Ising model on the bcc lattice, with J₁, J₂ and J₄

The infinite bcc lattice consists of the integer points (x, y, z) with all three coordinates even or all odd, with metric R² = x² + y² + z². Each site has a spin σ = ±1, and H = Σ J σᵢσⱼ, counting each pair once, with couplings labelled by symmetry class.

class | R² | example | pairs per site
1 | 3 | (0,0,0) to (1,1,1) | 4
2 | 4 | (0,0,0) to (2,0,0) | 3
4 | 11 | (0,0,0) to (3,1,1) | 12

Bound the ground-state energy per site, E₀, for (J₁, J₂, J₄) = (5, 4, −1), (−4, −1, 1), (3, −1, −1) and (2, −1, −2).

With spatial averages C = ⟨σᵢσⱼ⟩, the energy per site is E = 4J₁C₁ + 3J₂C₂ + 12J₄C₄. An inequality that holds in every state of a small cluster can be averaged over all the cluster's symmetry images. That makes it a linear constraint on these moments in any configuration, periodic or not. Below, a, b, c, … are the values on a cluster's sites, in order, and brackets give the classes of their pairs. Each step adds a constraint that the last optimum violates, and minimizes E again. The steps were picked from a wider search, with the final certificate known.

For (5, 4, −1), E = 20C₁ + 12C₂ − 12C₄. Term by term, E ≥ −44 at the moments (C₁, C₂, C₄) = (−1, −1, 1).
On the triangle a (0,0,0), b (2,0,0), c (1,1,1) [ac, bc in class 1; ab in 2], ⟨(a+b+c)²⟩ = 3 + 4C₁ + 2C₂ ≥ 1, as the sum is odd, so L₁ = 1 + 2C₁ + C₂ ≥ 0. It was −2 at the last optimum; now linear programming gives E ≥ −24 at (0, −1, 1).
On the triangle a (0,0,0), b (0,2,0), c (3,1,1) [ab in 2; ac, bc in 4], (a+b−c)² ≥ 1 gives L₂ = 1 + C₂ − 2C₄ ≥ 0. It was −2; now E ≥ −20 at (−1, 1, 1).
On (−2,0,0), (0,0,0), (1,1,1) [bc in 1; ab in 2; ac in 4], (b+c−a)² ≥ 1 gives L₃ = 1 + C₁ − C₂ − C₄ ≥ 0. It was −2; now E ≥ −16 at (−1/2, 0, 1/2).
On a (−1,1,−1), b (0,0,0), c (2,0,0), d (0,2,0), e (2,2,0), f (−1,1,1), g (1,1,1) [ab, ad, bf, bg, cg, df, dg, eg in 1; af, bc, bd, ce, de, fg in 2; ag, be, cd in a further class 3, with R² = 8; ac, ae, cf, ef in 4], ⟨(2a+b−c+d−e+2f+g)²⟩ = 13 + 16C₁ + 12C₂ − 16C₄ ≥ 1, so L₄ = 3 + 4C₁ + 3C₂ − 4C₄ ≥ 0. It was −1; now E ≥ −92/7 at (−4/7, 1/7, 2/7).
On a (−2,0,0), b (0,0,0), c (0,2,0), d (1,−1,1), e (−1,1,1), f (1,1,1), g (0,0,2) [ae, bd, be, bf, ce, cf, dg, eg, fg in 1; ab, bc, bg, df, ef in 2; ac, ag, cg, de in 3; ad, af, cd in 4], ⟨(b+c+d+e+f+g−a)²⟩ = 7 + 14C₁ + 6C₂ − 2C₄ ≥ 1, so L₅ = 3 + 7C₁ + 3C₂ − C₄ ≥ 0. It was −6/7; now E ≥ −12 at (−3/7, 1/7, 3/7).
The certificate is E + 12 = (8/3)L₄ + (4/3)L₅, in which no term is negative. From above, a search of periodic cells suggests σ = −1 only where x + y + z ≡ 0, 1 mod 4 (4-site cell, B32 order). Per cell 8 of 16, 12 of 12 and 24 of 48 pairs are antiparallel, and the moments are (0, −1, 0), so E₀ = −12.
Relative to the ordering energy (a uniformly random configuration’s energy minus this one’s), 12, the gap went 267%, 100%, 67%, 33%, 9.5%, 0, and dropping one constraint reopens it to 10% (L₄) or 9.5% (L₅). The simpler choice of σ = −1 only where x ≡ 0 mod 2 (2-site cell, B2 order) has moments (−1, 1, −1), so the certificate's nonzero term is L₄ = 6, and it lies (8/3)·6 = 16 above the lower bound.

For (−4, −1, 1), E = −16C₁ − 3C₂ + 12C₄. With L₁ to L₅, E ≥ −31 at (1, 1, −1).
On the sites of L₃, (a−b+c)² ≥ 1 gives L₆ = 1 − C₁ − C₂ + C₄ ≥ 0. It was −2; now E ≥ −25 at (1, −1, −1).
On the sites of L₁, (a+b−c)² ≥ 1 gives L₇ = 1 − 2C₁ + C₂ ≥ 0. It was −2; now E ≥ −49/3 at (1/3, −1/3, −1).
On the sites of L₂, (a+b+c)² ≥ 1 gives L₈ = 1 + C₂ + 2C₄ ≥ 0. It was −4/3; now E ≥ −14 at (1/2, 0, −1/2).
On a (0,0,0), b (2,0,0), c (0,2,0), d (2,2,0), e (−1,1,1), f (1,1,1), g (1,1,3), add these lines, whose means follow the arrows:
  −(ae + af + bf + ce + cf + df) → −6C₁
  ac + bd − 2fg → 0, in class 2
  ag + be + bg + cg + de + dg → 6C₄
Over 2⁷ states the least sum is −4, so L₉ = 2 − 3C₁ + 3C₄ ≥ 0. It was −1; now E ≥ −35/3 at (2/3, 1/3, 0).
On a (1,1,−1), b (0,0,0), c (2,0,0), d (0,2,0), e (2,2,0), f (−1,1,1), g (1,1,1), add:
  −(ab + ac + ad + ae + bf + bg + cg + df + dg + eg) → −10C₁
  2ag + bd + ce → 4C₂
  cf + ef → 2C₄
Over 2⁷ states the least sum is −4, so L₁₀ = 2 − 5C₁ + 2C₂ + C₄ ≥ 0. It was −2/3; now E ≥ −11 at (1/2, 1/3, −1/6).
The certificate is E + 11 = 5L₆ + 2L₉ + L₁₀. Take σ = −1 only where x − z ≡ 0, 2 mod 8 (4-site cell). Per cell 4 of 16, 4 of 12 and 28 of 48 pairs are antiparallel, which matches the optimum, so E₀ = −11.
Relative to the ordering energy, 11, the gap went 182%, 127%, 48%, 27%, 6.1%, 0, and dropping one constraint reopens it to 30% (L₆), 12% (L₉) or 6.1% (L₁₀). For general couplings the multipliers are −2J₁ − 3J₂ − 6J₄ on L₆, J₁ + J₂ + 7J₄ on L₉ and −J₁ − 3J₄ on L₁₀. Varying J₄ alone, the proof holds for 5/7 ≤ J₄ ≤ 4/3. Below 5/7 the structure is beaten by σ = +1 everywhere, with moments (1, 1, 1).

For (3, −1, −1), E = 12C₁ − 3C₂ − 12C₄. With L₁ to L₁₀, E ≥ −75/7 at (−3/7, 1/7, 3/7).
On the sites of L₉, add:
  ae + af + bf + ce + cf + df → 6C₁
  ac + bd − 2fg → 0, in class 2
  −(ag + be + bg + cg + de + dg) → −6C₄
Over 2⁷ states the least sum is −4, so L₁₁ = 2 + 3C₁ − 3C₄ ≥ 0. It was −4/7; now E ≥ −9 at (−5/9, 1/3, 1/9).
The certificate is E + 9 = 3L₃ + 3L₁₁. Take σ = −1 only where 3x − z ≡ 0, 2 mod 8 (4-site cell). Per cell 12 of 16, 4 of 12 and 20 of 48 pairs are antiparallel, and the moments are (−1/2, 1/3, 1/6), so E₀ = −9.
Relative to the ordering energy, 9, the gap went 19%, 0, and dropping one constraint reopens it to 22% (L₃) or 19% (L₁₁). The simpler choice of σ = −1 only where x ≡ 0 mod 2 (2-site cell, B2 order) has moments (−1, 1, −1), so the certificate's nonzero term is L₁₁ = 2, and it lies 3·2 = 6 above the lower bound.

For (2, −1, −2), E = 8C₁ − 3C₂ − 24C₄. With L₁ to L₁₁, E ≥ −19 at (1, 1, 1).
The certificate is E + 19 = 5L₂ + 8L₃ + 6(1 − C₄). Take σ = +1 everywhere. Per cell 0 of 4, 0 of 3 and 0 of 12 pairs are antiparallel, which matches the optimum, so E₀ = −19.
Relative to the ordering energy, 19, dropping one constraint reopens the gap to 18% (L₂) or 28% (L₃). As C₁ = 1 + L₂ + L₃ − 3(1 − C₄), and C₁ ≤ 1 always, any configuration within ε of E₀ has 1 − (1/2)ε ≤ C₁ ≤ 1.

The searches whose results were kept took 2 s.